3-state Potts model on the stretched triangular lattice, with J₁, J₂, J₃, J₄ and J₆

The infinite stretched triangular lattice consists of the integer points (x, y) with x + y even, with metric R² = x² + 5y². Each site has one of 3 colours s, and H = Σ J δ(sᵢ, sⱼ), counting each pair once, with couplings labelled by symmetry class.

class | R² | example | pairs per site
1 | 4 | (0,0) to (2,0) | 1
2 | 6 | (0,0) to (1,1) | 2
3 | 14 | (0,0) to (3,1) | 2
4 | 16 | (0,0) to (4,0) | 1
6 | 24 | (0,0) to (2,2) | 2

Bound the ground-state energy per site, E₀, for (J₁, J₂, J₃, J₄, J₆) = (12, −7, −3, 1, 1), (4, 2, −1, −1, −1), (4, 3, 2, 1, 1) and (6, 2, 1, −1, 1).

With spatial averages P = ⟨δ(sᵢ, sⱼ)⟩, the energy per site is E = J₁P₁ + 2J₂P₂ + 2J₃P₃ + J₄P₄ + 2J₆P₆. An inequality that holds in every state of a small cluster can be averaged over all the cluster's symmetry images. That makes it a linear constraint on these moments in any configuration, periodic or not. Below, a, b, c, … are the values on a cluster's sites, in order, and brackets give the classes of their pairs. Each step adds a constraint that the last optimum violates, and minimizes E again. The steps were picked from a wider search, with the final certificate known.

For (12, −7, −3, 1, 1), E = 12P₁ − 14P₂ − 6P₃ + P₄ + 2P₆. Term by term, E ≥ −20 at the moments (P₁, P₂, P₃, P₄, P₆) = (0, 1, 1, 0, 0).
On the triangle a (0,0), b (2,0), c (1,1) [ab in class 1; ac, bc in 2], weights 1, 1, −1 give ⟨Σ N²⟩ = 3 + 2P₁ − 4P₂ ≥ 1, or L₁ = 1 + P₁ − 2P₂ ≥ 0. Here N is the total weight of the sites of one colour, and 3 integers with a given sum have the least Σ N² when as equal as possible. It was −1 at the last optimum; now linear programming gives E ≥ −13 at (0, 1/2, 1, 0, 0).
On the triangle a (−2,0), b (0,0), c (1,1) [ab in 1; bc in 2; ac in 3], weights 1, 1, −1 give ⟨Σ N²⟩ = 3 + 2P₁ − 2P₂ − 2P₃ ≥ 1, or L₂ = 1 + P₁ − P₂ − P₃ ≥ 0. It was −1/2; now E ≥ −10 at (0, 1/2, 1/2, 0, 0).
On a (−2,0), b (0,0), c (2,0), d (1,1) [ab, bc in 1; bd, cd in 2; ad in 3; ac in 4], weights 1, 1, 1, −1 give ⟨Σ N²⟩ = 4 + 4P₁ − 4P₂ − 2P₃ + 2P₄ ≥ 1+1, or L₃ = 1 + 2P₁ − 2P₂ − P₃ + P₄ ≥ 0. It was −1/2; now E ≥ −19/2 at (0, 1/2, 1/2, 1/2, 0).
On a (−2,0), b (0,0), c (2,0), d (−1,1), e (1,1) [ab, bc, de in 1; ad, bd, be, ce in 2; ae, cd in 3; ac in 4], weights 1, 1, 1, −1, −1 give ⟨Σ N²⟩ = 5 + 6P₁ − 8P₂ − 4P₃ + 2P₄ ≥ 1, or L₄ = 2 + 3P₁ − 4P₂ − 2P₃ + P₄ ≥ 0. It was −1/2; now E ≥ −9 at (0, 1/2, 1/2, 1, 0).
The certificate is E + 9 = L₁ + 3L₄ + 2P₁ + 2(1 − P₄) + 2P₆, in which no term is negative. From above, a search of periodic cells suggests colour 1 where x ≡ 0, 1 mod 4; otherwise colour 2 (4-site cell). Per cell 0 of 4, 4 of 8, 4 of 8, 4 of 4 and 0 of 8 pairs are alike, which matches the optimum, so E₀ = −9.
Relative to the ordering energy (a uniformly random configuration’s energy minus this one’s), −5/3 + 9 = 22/3, the gap went 150%, 55%, 14%, 6.8%, 0, and dropping one constraint reopens it to 6.8% (L₁) or 6.8% (L₄). For general couplings the multipliers are 2J₃ − J₂ on L₁, −J₃ on L₄, J₁ + J₂ + J₃ on P₁, −J₃ − J₄ on (1 − P₄) and 2J₆ on P₆. Varying J₄ alone, the proof holds for J₄ ≤ 3. Above 3 the structure is beaten by colour 1 where x ≡ 0, 1 mod 6; colour 2 for 2, 3; otherwise colour 3 (6-site cell), with moments (0, 1/2, 0, 0, 0).

For (4, 2, −1, −1, −1), E = 4P₁ + 4P₂ − 2P₃ − P₄ − 2P₆. With L₁ to L₄, E ≥ −5 at (0, 0, 1, 1, 1).
On (1,−1), (0,0), (3,1) [ab in 2; bc in 3; ac in 6], weights 1, 1, −1 give ⟨Σ N²⟩ = 3 + 2P₂ − 2P₃ − 2P₆ ≥ 1, or L₅ = 1 + P₂ − P₃ − P₆ ≥ 0. It was −1; now E ≥ −3 at (0, 0, 1, 1, 0).
On (0,0), (4,0), (1,1) [ac in 2; bc in 3; ab in 4], weights 1, −1, 1 give ⟨Σ N²⟩ = 3 + 2P₂ − 2P₃ − 2P₄ ≥ 1, or L₆ = 1 + P₂ − P₃ − P₄ ≥ 0. It was −1, but (0, 0, 0, 1, 1) still reaches −3.
On the parallelogram a (0,0), b (2,0), c (−1,1), d (1,1) [ab, cd in 1; ac, ad, bd in 2; bc in 3], unit weights give ⟨Σ N²⟩ = 4 + 4P₁ + 6P₂ + 2P₃ ≥ 4+1+1, or L₇ = −1 + 2P₁ + 3P₂ + P₃ ≥ 0. It was −1; now E ≥ −5/2 at (0, 1/4, 1/4, 1, 1).
The certificate is E + 5/2 = 2L₅ + (1/2)L₆ + (1/2)L₇ + 3P₁ + (1/2)(1 − P₄). Take colour 1 at (0,0); colour 2 at (1,3); otherwise colour 3, with periods (4,0), (2,2) (4-site cell). Per cell 0 of 4, 2 of 8, 2 of 8, 4 of 4 and 8 of 8 pairs are alike, which matches the optimum, so E₀ = −5/2.
Relative to the ordering energy, 1 + 5/2 = 7/2, the gap went 71%, 14%, 14%, 0, and dropping one constraint reopens it to 43% (L₅), 14% (L₆) or 14% (L₇). The simpler choice of colour 1 where x ≡ 0 mod 3; colour 2 for 1; otherwise colour 3 (3-site cell) has moments (0, 0, 1, 0, 0), so the certificate's nonzero term is 1 − P₄ = 1, and it lies (1/2)·1 = 1/2 above the lower bound.

For (4, 3, 2, 1, 1), E = 4P₁ + 6P₂ + 4P₃ + P₄ + 2P₆. With L₁ to L₇, E ≥ 2 at (0, 1/3, 0, 0, 0).
On the sites of L₃, unit weights give ⟨Σ N²⟩ = 4 + 4P₁ + 4P₂ + 2P₃ + 2P₄ ≥ 4+1+1, or L₈ = −1 + 2P₁ + 2P₂ + P₃ + P₄ ≥ 0. It was −1/3, but (1/2, 0, 0, 0, 0) still reaches 2.
On a (−1,−1), b (0,0), c (2,0), d (1,1) [bc in 1; ab, bd, cd in 2; ac in 3; ad in 6], unit weights give ⟨Σ N²⟩ = 4 + 2P₁ + 6P₂ + 2P₃ + 2P₆ ≥ 4+1+1, or L₉ = −1 + P₁ + 3P₂ + P₃ + P₆ ≥ 0. It was −1/2; now E ≥ 7/3 at (0, 1/3, 0, 1/3, 0).
On the sites of L₄, unit weights give ⟨Σ N²⟩ = 5 + 6P₁ + 8P₂ + 4P₃ + 2P₄ ≥ 4+4+1, or L₁₀ = −2 + 3P₁ + 4P₂ + 2P₃ + P₄ ≥ 0. It was −1/3; now E ≥ 8/3 at (0, 1/3, 0, 2/3, 0).
The certificate is E − 8/3 = (2/3)L₉ + L₁₀ + (1/3)P₁ + (4/3)P₃ + (4/3)P₆. Take colour 1 where x ≡ 0, 1, 5 mod 9; colour 2 for 3, 4, 8; otherwise colour 3 (9-site cell). Per cell 0 of 9, 6 of 18, 0 of 18, 6 of 9 and 0 of 18 pairs are alike, which matches the optimum, so E₀ = 8/3.
Relative to the ordering energy, 17/3 − 8/3 = 3, the gap went 22%, 22%, 11%, 0, and dropping one constraint reopens it to 5.6% (L₉) or 11% (L₁₀). For general couplings the multipliers are (2J₂ − 4J₄)/3 on L₉, J₄ on L₁₀, (3J₁ − 2J₂ − 5J₄)/3 on P₁, (6J₃ − 2J₂ − 2J₄)/3 on P₃ and (4J₄ + 6J₆ − 2J₂)/3 on P₆. Varying J₃ alone, the proof holds for J₃ ≥ 4/3. Below 4/3 the structure is beaten by colour 1 where x ≡ 0 mod 3; colour 2 for 1; otherwise colour 3 (3-site cell), with moments (0, 0, 1, 0, 0).

For (6, 2, 1, −1, 1), E = 6P₁ + 4P₂ + 2P₃ − P₄ + 2P₆. With L₁ to L₁₀, E ≥ 1/3 at (0, 1/3, 0, 1, 0).
On the sites of L₆, weights −1, 1, 1 give ⟨Σ N²⟩ = 3 − 2P₂ + 2P₃ − 2P₄ ≥ 1, or L₁₁ = 1 − P₂ + P₃ − P₄ ≥ 0. It was −1/3; now E ≥ 1/2 at (0, 1/4, 1/4, 1, 0).
The certificate is E − 1/2 = (3/2)L₇ + (1/2)L₁₁ + 3P₁ + (1/2)(1 − P₄) + 2P₆. Take colour 1 where x ≡ 0 mod 4; colour 2 for 3; otherwise colour 3 (4-site cell). Per cell 0 of 4, 2 of 8, 2 of 8, 4 of 4 and 0 of 8 pairs are alike, which matches the optimum, so E₀ = 1/2.
Relative to the ordering energy, 13/3 − 1/2 = 23/6, the gap went 4.3%, 0, and dropping one constraint reopens it to 4.3% (L₁₁). Dropping just L₇ costs nothing. As P₂ = 1/4 + (1/4)L₇ − (1/4)L₁₁ − (1/2)P₁ + (1/4)(1 − P₄), any configuration within ε of E₀ has 1/4 − (1/2)ε ≤ P₂ ≤ 1/4 + (1/2)ε.

The searches whose results were kept took 0.02 s, with candidate clusters and inequalities already listed.